Linear H₄³⁺ along a magnetic field of 1.2e9 T

Nuclei of charges 1, 1, 1 and 1 are fixed on the z axis at −0.15, −0.05, 0.05 and 0.15, at distances r₁, r₂, r₃ and r₄ from the electron. In atomic units the nonrelativistic electron has H = ½(p + A)² − 2500 − 1/r₁ − 1/r₂ − 1/r₃ − 1/r₄, with A = 2500(−y, x, 0), so B = 5000, and the lowest Landau level is at 0. In the 3D continuum, enclose E, the lowest level with L_z = 0.

Bounds, including those on constants and percentages, are rounded outwards (lower ones down, upper ones up), as are the least and greatest depths. Gaps and percentages come from the printed numbers.

A share 0.078 of p²/2 holds the united charge's level n = 1 at −8/0.078, and lowers the Landau level by 2500(1 − √0.922) ≈ 99.5, so E ≥ −203.

The Landau level n costs 5000n. Let Vₙ(z) be the attraction's element between levels 0 and n. A unit charge at the origin has V₀ = 50·g, with ζ = 50·|z| and g = √π exp(ζ²) erfc ζ. That peaks at √(2500π) ≤ 88.7, where (Vₙ/V₀)² = 1/4, 9/64 and 25/256 for n = 1, 2, 3, and falls as 1/|z| − 0.0002/|z|³. On n ≥ 1, a computed matrix norm gives 1/r ≤ 1.61n√B, so the attraction uses at most 4·1.61/√5000 ≤ 0.092 of those levels' cost. Completing the square on them puts E between the lowest levels of the 1D wells V₀ (of all the nuclei) and
  W = V₀ + Y/0.908,  Y = Σ Vₙχₙ over all n ≥ 1.
Freezing z gives χₙ = Vₙ/(5000n), and Schur's test allows the smoothed χₙ = (5000n + ½p_z²)⁻¹Vₙ. The table's Y is summed from unrounded Vₙ.
z | axial attraction | V₀ | V₁ | V₂ | frozen Y | smoothed Y
0 | 53.3 | 50.6 | 2.32 | 0.33 | 0.0011 | 0.0016
0.05 | ∞ | 113 | 44.7 | 33 | 0.70 | 0.36
0.1 | 50.7 | 48.0 | 2.28 | 0.33 | 0.0010 | 0.0016
0.15 | ∞ | 107 | 44.5 | 33 | 0.70 | 0.35
0.155 | 218 | 85.8 | 26.1 | 16 | 0.18 | 0.15
0.16 | 117 | 71.5 | 16.1 | 8.3 | 0.061 | 0.065
0.17 | 66.0 | 53.8 | 6.97 | 2.5 | 0.010 | 0.015
0.19 | 39.3 | 36.8 | 1.94 | 0.36 | 7.7e-4 | 0.0012
0.25 | 20.8 | 20.6 | 0.214 | 0.0096 | 9.1e-6 | 1.0e-5
0.55 | 7.60 | 7.59 | 0.00620 | 1.8e-5 | 7.7e-9 | 7.7e-9

The nodes of u″ = −q²u, q² = 2(depth + ε), count the levels below ε. Take ε = −63.4 with the frozen W's greatest depth in each step, and ε = −41.6 with V₀'s least. Start from u′(0) = 0, by symmetry, and carry q and u′/u unrounded.
z | greatest | q | final u′/u | least | q | final u′/u
0 to 0.029 | 62.8 | 1.10i | 0.0348 | 50.5 | 4.22 | −0.519
0.029 to 0.042 | 84.5 | 6.50 | −0.515 | 62.6 | 6.48 | −1.07
0.042 to 0.051 | 114 | 10.1 | −1.43 | 84.3 | 9.24 | −1.86
0.051 to 0.061 | 110 | 9.65 | −2.40 | 76.8 | 8.39 | −2.62
0.061 to 0.08 | 77.1 | 5.23 | −3.07 | 54.1 | 5.00 | −3.25
0.08 to 0.12 | 54.3 | 4.27i | −2.67 | 47.8 | 3.52 | −4.32
0.12 to 0.14 | 74.3 | 4.67 | −3.28 | 51.7 | 4.49 | −5.17
0.14 to 0.15 | 108 | 9.44 | −4.32 | 74 | 8.05 | −6.14
0.15 to 0.17 | 108 | 9.44 | −6.71 | 53.7 | 4.92 | −7.56
0.17 to 0.21 | 53.9 | 4.36i | −8.12 | 28.6 | 5.10i | −9.31
Beyond 0.21 the depths 28.7 and 0 add a node if u′/u < −8.33 and −9.12. With 0 and 1 nodes in z > 0, −63.4 ≤ E ≤ −41.6.

With fine steps, and χ₁ to χ_N smoothed and used in the trial f(z)(|0⟩ + Σχₙ|n⟩):
N | lower | upper | gap/binding | seconds
0 | −50.889 | −50.828 | 0.12% | 0.7
1 | −50.880 | −50.856 | 0.047% | 0.8
3 | −50.877 | −50.864 | 0.026% | 0.8
10 | −50.8760 | −50.8670 | 0.018% | 0.8
40 | −50.8757 | −50.8675 | 0.016% | 0.8
Relative gaps use the electron's binding energy at the best upper bound, 50.8675, or about 1380 eV. The adiabatic approximation, which keeps V₀ alone, has its level between −50.8311 and −50.8283. So the fine steps account for a gap of at most 0.0056%, and that approximation misses between 0.071% and 0.094% of the binding. The binding energy is overstated 4.0 times by the shared kinetic energy.

The adiabatic state has ⟨V₀⟩ ≈ 59.3 and √⟨z²⟩ ≈ 0.123 (uncertified), and rms distance from the axis √(2/5000) ≈ 0.0200.

At spacing R the nuclei repel with (13/3)/R:
R | E from | to | total from | to
0.025 | −78.250 | −78.222 | 95.083 | 95.112
0.05 | −66.828 | −66.812 | 19.838 | 19.855
0.075 | −57.780 | −57.769 | −0.003 | 0.009
0.1 | −50.876 | −50.867 | −7.543 | −7.533
0.15 | −41.283 | −41.276 | −12.395 | −12.387
0.2 | −35.012 | −35.006 | −13.346 | −13.339
0.4 | −22.985 | −22.981 | −12.152 | −12.147
So among equal spacings the total has a local minimum between R = 0.15 and 0.4. A lone H with L_z = 0 has its lowest level between −11.875 and −11.872, so at R = 0.2 the ion lies at least 1.46 below that and distant bare nuclei. The loss of a single nucleus isn't tested.